A strict-correlation bound on the ground state of four electrons hopping on 9 sites of a kagome lattice

A finite lattice model has four spin-polarized electrons, at most one per site. Along two unit vectors at 60°, the sites are A (5,0), B (5,1), C (1,2), D (2,2), E (3,2), F (4,2), G (1,3), H (0,4), J (1,4):

        A
         B
  C D E F
   G
  H J

The Coulomb pair energy 120/r is rounded to w = 120, 69, 60, 45, 40, 35, 33, 30, 28, 26 at squared distances r² = 1, 3, 4, 7, 9, 12, 13, 16, 19, 21. An attraction −w to each of B and J (−170 on the site itself) gives the rounded site energies v = A −150, B −203, C −93, D −114, E −129, F −165, G −155, H −148, J −203. With n_i counting the particles on site i, the Hamiltonian is Ĥ = T + Σ v_i n_i + W, where W is the total repulsion and T hops with amplitude −t = −5 along the bonds AB, BF, CD, CG, DE, DG, EF, GH, GJ, HJ. E₀ is its lowest eigenvalue.

Bounds are rounded outwards (lower ones down, upper ones up). Gaps come from the printed numbers.

The pair energies are
    B  C   D   E   F   G   H   J
A 120 35  45  60  69  33  26  30
B     33  45  69 120  35  28  33
C        120  60  40 120  69  60
D            120  60 120  60  69
E                120  69  45  60
F                     45  35  45
G                        120 120
H                            120

Upper bounds. Without hopping, the best configuration (list of occupied sites) is ABHJ, with repulsion 120 + 26 + 30 + 28 + 33 + 120 = 357 and site energy −704, so E₀ ≤ −347. A trial vector from diagonalizing 126 states gives E₀ ≤ −354.152, with ⟨n⟩ = A 0.95, B 0.72, C 0.09, D 0.03, E 0.01, F 0.33, G 0.28, H 0.60, J 1.00 (rounding makes them total 4.01). Gaps are relative to the 7.152 that hopping gains.

Lower bounds. For any potential u, Ĥ = (T + Σ (v_i + u_i) n_i) + (W − Σ u_i n_i). The first part describes free fermions, and is at least the sum of its lowest filled levels, which are rounded down here. The second is classical, and is at least its minimum over the 126 configurations.
1. Take u = 0. The filled levels sum to −204.107 − 204.063 − 165.072 − 157.496 = −730.738. The classical minimum is 274, at ACFH. So E₀ ≥ −456.738 (gap 1434%).
2. Take u = −v, which leaves bare hopping. The filled levels sum to −13.222 − 8.443 − 5.835 − 2.676 = −30.176. The classical minimum is 357 − 704 = −347, at ABHJ. So E₀ ≥ −377.176 (gap 322%).
3. Take the mean field of the trial occupations, Σ_{j≠i} w_ij ⟨n_j⟩, rounded and shifted: u = (0, 49, 40, 77, 93, 68, 109, 49, 12). The filled levels sum to −191.463 − 157.673 − 146.769 − 99.155 = −595.060. The classical minimum is 366 − 300 = 66, at BEGH. So E₀ ≥ −529.060 (gap 2446%).
4. Maximize over u, which is Kohn–Sham theory with the strictly correlated functional, and round: u = (45, 97, 0, 31, 43, 65, 60, 46, 64). The filled levels sum to −140.383 − 111.911 − 104.675 − 103.402 = −460.371. The classical minimum is 311 − 206 = 105, at ABCJ (tied with ABDH, ABDJ, ABGJ, ABHJ, ACFJ, AFHJ, BCFJ and BEHJ). So E₀ ≥ −355.371 (gap 17%).

Before u is rounded, mixtures of the free ground states and of the classical minima share one density, A 0.84, B 0.63, C 0.12, D 0.05, E 0.04, F 0.49, G 0.33, H 0.51, J 1.00 (uncertified; rounding makes them total 4.01). The determinant of the filled levels is itself a trial state, with energy at most −352.2. The gap of 1.219 has two sources: the trial vector lies 0.609 above step 4's sum of levels and 0.610 above its classical minimum. Eight of the vector's likeliest configurations are
configuration | repulsion W | Σu | W − Σu above its minimum | probability
ABHJ | 120 + 26 + 30 + 28 + 33 + 120 = 357 | 252 | 0 | 0.380
ABGJ | 120 + 33 + 30 + 35 + 33 + 120 = 371 | 266 | 0 | 0.200
AFHJ | 69 + 26 + 30 + 35 + 45 + 120 = 325 | 220 | 0 | 0.178
AFGJ | 69 + 33 + 30 + 45 + 45 + 120 = 342 | 234 | 3 | 0.069
ABCJ | 120 + 35 + 30 + 33 + 33 + 60 = 311 | 206 | 0 | 0.060
BFHJ | 120 + 28 + 33 + 35 + 45 + 120 = 381 | 272 | 4 | 0.033
ACFJ | 35 + 69 + 30 + 40 + 60 + 45 = 279 | 174 | 0 | 0.025
ABDJ | 120 + 45 + 30 + 45 + 33 + 69 = 342 | 237 | 0 | 0.024

Changing the hopping, with u optimized anew and each gap relative to that hopping's gain:
t | E₀ ≥, with u = 0 | E₀ ≥, best u | E₀ ≤ | gap
2 | −453.0 | −348.314 | −348.250 | 5.1%
5 | −456.8 | −355.371 | −354.152 | 17%
8 | −462.5 | −366.51 | −363.57 | 18%
20 | −500.9 | −425.03 | −415.32 | 14%
80 | −827.3 | −769.30 | −749.07 | 5.0%
200 | −1543.7 | −1488.10 | −1463.05 | 2.2%